Certified bond orders and charges of bicyclo[3.1.0]hexatriene in the Hubbard model

The molecule is C₆H₄, with the SMILES C1=CC2=CC2=C1. Its six carbons, numbered in that order, have one π orbital each, and the seven bonds are 1–2–3–4–5–6, 1–6 and 3–5. The Hamiltonian is H = −t Σ hᵢⱼ + U Σ nᵢ↑nᵢ↓, where hᵢⱼ = Σσ (c†ᵢσ cⱼσ + h.c.) hops along a bond. Here t = 1 and U = 1, so energies are in units of t.

Consider the lowest state of this finite lattice model with six π electrons and total spin S = Sᶻ = 0, or the equal mixture if there are several. We bound its expectation values of 11 local operators X, such as h₁₂, n₂, n₄↑n₄↓ and S₁·S₂. A bond's order is ⟨hᵢⱼ⟩/2.

Bounds are rounded outwards (lower ones down, upper ones up). Ratios and percentages come from the printed numbers.

The Hückel levels are −2.438, −1.139, −0.618, 0.820, 1.618 and 1.757, so six free electrons close a shell below a gap of 1.438. Atom by atom, the frontier orbitals are (0, 0.60, 0.37, 0, −0.37, −0.60) at −0.618 and (0.45, −0.19, −0.30, 0.74, −0.30, −0.19) at 0.820. A Lanczos vector of spin 0 over 400 determinants shows that the lowest singlet has ⟨H⟩ ≤ −6.9360, against −6.8481 for the best determinant found, a correlation energy of 0.0879. So that singlet's ⟨X⟩ lies between the least and greatest values over all moments that obey its ceiling on ⟨H⟩, make ⟨A†B⟩ a positive semidefinite matrix, and have ⟨A†Z⟩ = 0 for Z = Σnᵢ − 6 and the total Sᶻ and S⁺. They are also invariant under spin rotations and the symmetry (2↔6, 3↔5). A and B run over 1, cᵢσ, nᵢ, nᵢ↑nᵢ↓, cᵢ↑cᵢ↓ and the spins Sᵢ and the families below, together with adjoints, spin-rotated images and i ↔ j.

level | added | moments | ⟨H⟩ ≥ | room under the ceiling | room/correlation energy | seconds for all X
1 | nᵢ↓cᵢ↑ on the 6 atoms | 94 | −7.0008 | 0.0648 | 74% | 0.9
2 | Sᶻᵢcⱼ↑ + S⁻ᵢcⱼ↓ on the 7 bonds | 188 | −6.9561 | 0.0201 | 23% | 1.8
3 | Sᶻᵢcₖ↑ + S⁻ᵢcₖ↓ on the 7 pairs i, k two bonds apart; c†ⱼ↓cᵢ↑cᵢ↓ on the 7 bonds; nᵢcⱼ↑ on the 7 bonds | 700 | −6.9377 | 0.0017 | 1.9% | 14
4 | stationarity conditions, ⟨[H, A†B]⟩ = 0, true of any eigenstate, for A and B of the form cᵢ↑ or nᵢ↓cᵢ↑ | 700 | −6.9376 | 0.0016 | 1.8% | 12

Each end of each interval on ⟨X⟩ has its own verified certificate.

X | free electrons | level 1 | level 2 | level 3 | level 4 | symmetry-averaged trial state
h₁₂ | 1.339 | [1.196, 1.380] | [1.259, 1.356] | [1.3034, 1.3301] | [1.3147, 1.3197] | 1.3179
h₂₃ | 1.212 | [1.03, 1.38] | [1.138, 1.322] | [1.2047, 1.2573] | [1.2282, 1.2340] | 1.2311
h₃₄ | 1.270 | [1.11, 1.35] | [1.201, 1.318] | [1.2528, 1.2851] | [1.2669, 1.2716] | 1.2702
h₃₅ | 0.748 | [0.38, 0.96] | [0.49, 0.81] | [0.6107, 0.6993] | [0.6519, 0.6586] | 0.6551
h₁₂ − h₃₅ | 0.591 | [0.34, 0.94] | [0.50, 0.83] | [0.6162, 0.7083] | [0.6578, 0.6664] | 0.6628
n₂ | 1.215 | [1.02, 1.29] | [1.097, 1.243] | [1.1528, 1.1945] | [1.1723, 1.1749] | 1.1739
n₄ | 0.700 | [0.58, 0.99] | [0.64, 0.87] | [0.7166, 0.7784] | [0.7447, 0.7502] | 0.7468
n₂↑n₂↓ | 0.369 | [0.195, 0.380] | [0.256, 0.358] | [0.2996, 0.3282] | [0.3121, 0.3159] | 0.3145
n₄↑n₄↓ | 0.122 | [0.039, 0.194] | [0.067, 0.157] | [0.0984, 0.1242] | [0.1097, 0.1131] | 0.1116
S₁·S₂ | −0.168 | [−0.51, 0.50] | [−0.237, −0.168] | [−0.2065, −0.1899] | [−0.2016, −0.1943] | −0.1975
S₃·S₅ | −0.052 | [−0.51, 0.51] | [−0.081, 0.004] | [−0.0449, −0.0238] | [−0.0398, −0.0291] | −0.0341

Level 1 proves that bond 1–2 has a higher order than 3–5, that atom 2 has a negative π charge and that atom 4 has a positive π charge. Level 3 proves that the interaction lowers ⟨S₁·S₂⟩. Level 4 proves that the interaction lowers ⟨n₄↑n₄↓⟩. Subtracting level 4's intervals of h₁₂ and h₃₅ would give [0.6561, 0.6678], 1.36 times as wide as bounding the difference itself. Stationarity narrows the intervals by 49% for S₃·S₅ up to 94% for n₂.

A worse trial state raises the ceiling. At level 3 the interval for h₃₅ then grows like this:

ceiling raised by | room | interval | width/√room
0 | 0.0017 | [0.6107, 0.6993] | 2.1
0.002 | 0.0037 | [0.5889, 0.7207] | 2.2
0.005 | 0.0067 | [0.5655, 0.7434] | 2.2
0.02 | 0.0217 | [0.4927, 0.8134] | 2.2

From the first row to the third, the width goes as the room to the power 0.51, near the ½ expected if the least energy at fixed ⟨X⟩ is quadratic in ⟨X⟩.